Weighted clusters for the spin-1/2 XXZ model on a six-coordinated hexagonal net, J = (−1, −0.6, 0.4), Δ = −1.5

Spins 1/2 sit on an infinite six-coordinated hexagonal net. Its 3D cell has six sites (A1 to A6), and A5(0,0,−1) is A5 shifted by (0,0,−1) cells. Each cell's 18 bonds form three symmetry classes:
class 1, J₁ = −1: A1–A3, A1–A5(0,0,−1), A2–A4, A2–A6, A3–A5, A4–A6(0,0,−1) (making chains)
class 2, J₂ = −0.6: A1–A1(1,1,0), A2–A2(1,0,0), A3–A3(0,1,0), A4–A4(0,1,0), A5–A5(1,0,0), A6–A6(1,1,0) (making chains)
class 3, J₃ = 0.4: A1–A2, A1–A4(−1,0,0), A2–A3(0,−1,0), A3–A6(−1,0,0), A4–A5(0,−1,−1), A5–A6 (making chains)
H = Σ J (SˣᵢSˣⱼ + SʸᵢSʸⱼ + Δ SᶻᵢSᶻⱼ) counts each bond once, with Δ = −1.5 and ħ = 1. Bound the ground-state energy per site, e.

Bounds are rounded outwards (lower ones down, upper ones up). Unless stated otherwise, gaps and percentages come from the printed numbers.

Let t₁, t₂, t₃ be the means of ⟨SˣSˣ + SʸSʸ⟩ over each class and z₁, z₂, z₃ those of ⟨SᶻSᶻ⟩ over each class. Then e = −t₁ − 0.6 t₂ + 0.4 t₃ + 1.5 z₁ + 0.9 z₂ − 0.6 z₃. One bond splits by its total Sᶻ, with levels −0.875, 0.125, 0.375 in class 1; −0.525, 0.075, 0.225 in class 2; −0.05, 0.35, −0.15 in class 3. Term by term, e ≥ −0.875 − 0.525 − 0.15 = −1.5500.

Any state bounds e from above. These repeat a unit along the given cell vectors, perhaps with commuting or disjoint gates on top, so that interval arithmetic can evaluate them on the infinite lattice.
optimized unit | repeated by | e ≤
24 unentangled spins | (2,0,0) (1,0,−1) (0,2,0) | −0.5057
twelve spins with 36 commuting gates exp(−iθSᶻSᶻ), one a bond, in local axes | (1,2,0) (1,1,−1) (1,0,0) | −0.6463
two 12-site clusters | (2,3,−1) (1,0,0) (0,1,1) | −0.6138
two 12-site clusters joined by three 4-site, two 3-site and three 2-site gates | (2,0,0) (1,0,−1) (0,2,0) | −0.6445

For Anderson's cluster bound, spread one cell's total couplings, −6 for t₁, −3.6 for t₂, 2.4 for t₃, 9 for z₁, 5.4 for z₂ and −3.6 for z₃, over the matching terms in a cluster, to make an operator W. Averaged over its symmetry copies, ⟨W⟩ = 6e in the ground state, so e ≥ λ/6 for its lowest eigenvalue λ. The weights can be tuned, and other terms added with weights that cancel over equivalent places, since neither changes that average. These are six of 50 clusters tried with tuned weights, each the best trade-off of bound and simplicity in its size range, except V, picked as a weaker contrast:
I, a square with two of its 16 neighbours: A1, A2, A3(0,−1,0), A3, A6, A5
II, a pentagon with three of its 19 neighbours: A1, A2, A6, A5, A3, A3(0,−1,0), A3(1,0,0), A5(1,0,0)
III, a square with six of its 16 neighbours: A1, A2, A3(0,−1,0), A3, A2(−1,0,0), A6(−1,0,0), A6, A6(−1,−1,0), A4(−1,0,0), A5
IV, a pentagon with seven of its 19 neighbours: A1, A2, A6, A5, A3, A3(0,−1,0), A6(−1,0,0), A2(−1,0,0), A6(−1,−1,0), A4(−1,0,0), A5(−1,0,0), A4
V, a hexagon with six of its 23 neighbours: A1, A2, A6, A3(1,0,0), A3(1,1,0), A1(1,1,0), A2(1,1,0), A6(1,1,0), A3, A5, A3(0,−1,0), A5(1,0,0)
VI, a pentagon with nine of its 19 neighbours: A1, A2, A6, A5, A3, A3(0,−1,0), A6(−1,0,0), A2(−1,0,0), A6(−1,−1,0), A3(1,0,0), A5(1,0,0), A4(−1,0,0), A5(−1,0,0), A4(0,0,1)

The table has certified lower bounds on e, with the number of free weights in brackets. The gap is from a row's best bound to the best trial state's energy, relative to that energy's magnitude, 0.6463.
cluster | sites | bonds by class | equal weights | tuned weights | added pair terms | added four-site terms | gap | seconds
I | 6 | 3+1+3 | −0.9775 | −0.8603 (8) | −0.8580 (10) | none free | 33% | 0.1
II | 8 | 4+2+4 | −0.9460 | −0.8487 (14) | −0.8294 (22) | not run | 28% | 0.2
III | 10 | 5+3+6 | −0.8806 | −0.8357 (22) | −0.8200 (48) | not run | 27% | 0.8
IV | 12 | 6+4+7 | −0.8944 | −0.8191 (28) | −0.7810 (72) | not run | 21% | 6
V | 12 | 6+5+6 | −0.9123 | −0.8342 (28) | −0.7968 (74) | not run | 23% | 6
VI | 14 | 7+5+8 | −0.8763 | −0.8115 (34) | not run | not run | 26% | 13
On IV, tuned weights close 30% of the gap from −0.8944 and added pair terms 15%.

Number the sites of I from 1 to 6. Each row's terms share its weight evenly.
for | terms | equal weight | mean in a ground state of that W | tuned weight
t₁ | 1–4 | −2 | 0.152 | −3.201
t₁ | 2–5 | −2 | 0.478 | 0.136
t₁ | 4–6 | −2 | 0.159 | −2.935
t₂ | 3–4 | −3.6 | 0.342 | −3.6
t₃ | 1–2 | 0.8 | −0.063 | 0.275
t₃ | 2–3 | 0.8 | −0.050 | 1.116
t₃ | 5–6 | 0.8 | −0.083 | 1.009
z₁ | 1–4 | 3 | −0.158 | 3.248
z₁ | 2–5 | 3 | −0.237 | 1.25
z₁ | 4–6 | 3 | −0.159 | 4.502
z₂ | 3–4 | 5.4 | −0.219 | 5.4
z₃ | 1–2 | −1.2 | 0.045 | −0.466
z₃ | 2–3 | −1.2 | 0.042 | −1.461
z₃ | 5–6 | −1.2 | −0.040 | −1.673
Equal weights let t₁ be 0.152 on 1–4 but 0.478 on the equivalent 2–5. Tuning gives these two terms the weights −3.2 and 0.14, and both means become 0.221 in a mixture of the tuned W's lowest states. For total Sᶻ = 0, 1, 2, 3, W's lowest levels are −5.0485, −5.1614, −5.1615, 2.7000. With these rounded weights, interval Cholesky factorization proves W ≥ −5.1616, so e ≥ −0.8603.

That optimum still tells apart operators that the lattice makes equivalent. Added terms equalize the sets (a) and (b) in turn.
set | added terms | mean just before its turn | weight
(a) | Sᶻ₂Sᶻ₄ | −0.018 | −0.914
(a) | Sᶻ₃Sᶻ₅ | 0.001 | 0.914
(b) | SˣSˣ + SʸSʸ on 2–4 | −0.088 | 0.479
(b) | SˣSˣ + SʸSʸ on 3–5 | −0.123 | −0.479
The 14 earlier weights are now −3.163, 0.067, −2.904, −3.6, 0.148, 0.95, 1.302, 3.517, 0.499, 4.984, 5.4, −0.338, −1.463, −1.799. With this rounding, W ≥ −5.1480, so e ≥ −0.8580, a gain of 0.0023. With unrounded weights, the two steps bring 37% and 63% of the gain.

The best lower bound is the table's entry for IV with added pair terms, whose certificate isn't printed. So −0.7810 ≤ e ≤ −0.6463, which is 0.1406 to 0.2753 below the unentangled state's −0.5057.
uncertified mean | optimum of cluster IV | best trial state | difference × coefficient in e
t₁ | 0.2545 | 0.2849 | −0.0304
t₂ | 0.2809 | 0.2271 | 0.0323
t₃ | −0.1026 | −0.1784 | −0.0303
z₁ | −0.1202 | −0.0777 | 0.0638
z₂ | −0.1362 | −0.0382 | 0.0882
z₃ | 0.0233 | 0.0047 | 0.0112
The last column adds up to 0.1348, which differs from cluster IV's gap of 0.1347 owing to rounding.

Retuning cluster IV, without added terms, at other values of Δ gives these bounds, beside some of its uncertified means:
Δ | e ≥ | z₁ | z₂ | z₃
−3 | −1.3067 | −0.22 | −0.22 | 0.02
−2.5 | −1.1297 | −0.21 | −0.21 | 0.03
−2 | −0.9640 | −0.19 | −0.19 | 0.03
−1 | −0.7073 | −0.11 | −0.12 | 0.02
−0.5 | −0.6304 | −0.08 | −0.08 | −0.01
0.5 | −0.5451 | −0.04 | −0.04 | −0.04
Used as a trial state at another Δ, the original ground state has energy e + (−z₁ − 0.6 z₂ + 0.4 z₃)(Δ + 1.5), which can't be below that row's bound. Since e ≤ −0.6463, Δ = 0.5 gives −z₁ − 0.6 z₂ + 0.4 z₃ ≥ (−0.5451 + 0.6463)/2 ≥ 0.050 and Δ = −3 gives −z₁ − 0.6 z₂ + 0.4 z₃ ≤ (−1.3067 + 0.6463)/(−1.5) ≤ 0.441.